Local energies of the spin-(1, ½) Heisenberg chain with a field along z

Each cell n ∈ ℤ has spins aₙ and bₙ of lengths 1 and ½ (ħ = 1), and

H = Σₙ [aₙ·bₙ + bₙ·aₙ₊₁ − 0.5 (aᶻₙ + bᶻₙ)].

Bound the ground-state energy per cell, e, by Barta's inequality with Jastrow functions.

Bounds are rounded outwards (lower ones down, upper ones and ⟨H⟩ up). Gaps come from the printed bounds.

Turning every aₙ by π about z leaves no positive off-diagonal element. The ground state is then nonnegative, so for any ψ > 0, e is an average of the local energy Hψ/ψ per cell over configurations, and at least its minimum. For spins of length s and z component m, put ψ = φ Π √binomial(2s, s + m). A step from m to m ± 1 then contributes s ∓ m in place of a square root. A pattern lists the sites in the order a₁, b₁, a₂, … and repeats. In patterns, +, 0 and − are m = 1, 0 and −1.

For φ = 1 the local energy is 0.25 on +↑, −3.25 on +↓, −1.25 on 0↑, −0.75 on 0↓, −2.75 on −↑ and −2 on +↓0↓, and a search of all patterns finds nothing lower than −3.25.

For φ = Πₙ u^((aᶻₙ)²), lowering aᶻₙ and raising bᶻₙ multiplies φ by u^(−2aᶻₙ + 1); lowering bᶻₙ and raising aᶻₙ₊₁, by u^(2aᶻₙ₊₁ + 1) (with the values before the move).

pattern | local energy | at u = 2
+↑ | 0.25 | 0.2500
+↓ | −1.25 − 2u⁻¹ | −2.2500
0↑ | −0.25 − u | −2.2500
0↓ | 0.25 − u | −1.7500
−↑ | −0.75 − 2u⁻¹ | −1.7500
+↓0↓ | −0.5 − u⁻¹ − 0.5u | −2.0000

Each piece of the local energy depends on at most two consecutive spins, so a configuration is a path through overlapping words, and the lowest is a cycle. The table shows a few, including the lowest from a search of them all, the pattern +↓, so e ≥ −2.25.

For φ = Πₙ u^(bᶻₙ) v^(2 (aᶻₙbᶻₙ + bᶻₙaᶻₙ₊₁)), lowering aᶻₙ and raising bᶻₙ multiplies φ by u v^(−2bᶻₙ₋₁ + 2aᶻₙ + 2aᶻₙ₊₁ − 1); lowering bᶻₙ and raising aᶻₙ₊₁, by u⁻¹ v^(−2aᶻₙ − 2aᶻₙ₊₁ + 2bᶻₙ₊₁ − 1).

pattern | local energy | at u = 3/4, v = 7/9
+↑ | 0.25 | 0.2500
+↓ | −1.25 − 2uv⁴ | −1.79893
0↑ | −0.25 − u⁻¹ | −1.5833
0↓ | 0.25 − u | −0.5000
−↑ | −0.75 − 2u⁻¹v⁴ | −1.7259
+↑0↓ | −0.25 − 0.25u⁻¹v⁻⁴ − 0.75u | −1.7234

With words of four spins, the search finds no cycle below the pattern +↓, so e ≥ −1.7990.

A matrix-product state of bond dimension 32 gives e ≤ −1.7040. Each row below optimizes one factor for every product of z components of its type, but for the conserved total, whose factor affects only ⟨H⟩ and is tuned for that. Distances count places in the order above. The factors printed above were simplified, so a row of the same type can do better. A gap is the distance to −1.7040 as a fraction of |e| ≈ 1.7040.

products | factors | e ≥ | gap | some lowest patterns | ⟨H⟩ in ψ | time without ⟨H⟩
one site | 2 | −2.25 | 32% | +↓, 0↑, −↑ | −1.008 | 0.01 s
pairs, distance ≤ 1 | 4 | −1.775 | 4.2% | +↓, +↑0↓, +↓0↑ | −1.472 | 0.03 s
pairs, distance ≤ 2 | 6 | −1.754 | 2.9% | +↓, +↑0↓, +↓0↑ | −1.486 | 0.04 s
pairs, distance ≤ 3 | 8 | −1.743 | 2.3% | +↓, +↑0↓0↑, 0↑0↑0↓ | −1.497 | 0.06 s
pairs, distance ≤ 4 | 10 | −1.741 | 2.2% | +↓, 0↑0↑0↓, +↑0↓0↑+↓ | −1.501 | 0.2 s
degree ≤ 4, distance ≤ 1 | 6 | −1.775 | 4.2% | +↓, −↑, +↑0↓ | −1.460 | 0.03 s
degree ≤ 4, distance ≤ 2 | 16 | −1.751 | 2.8% | +↓, 0↑, +↑0↓ | −1.541 | 0.2 s

So local energies and that state give −1.741 ≤ e ≤ −1.7040. The lower bound comes from the optimized factors of the row “pairs, distance ≤ 4”, by a separate certificate that is not printed. For comparison, locally translation-invariant density matrices on seven spins give e ≥ −1.7061 (1 s), a gap of 0.0021, which is 18 times narrower than the 0.0370 of local energies. Altogether, with those density matrices, −1.7061 ≤ e ≤ −1.7040.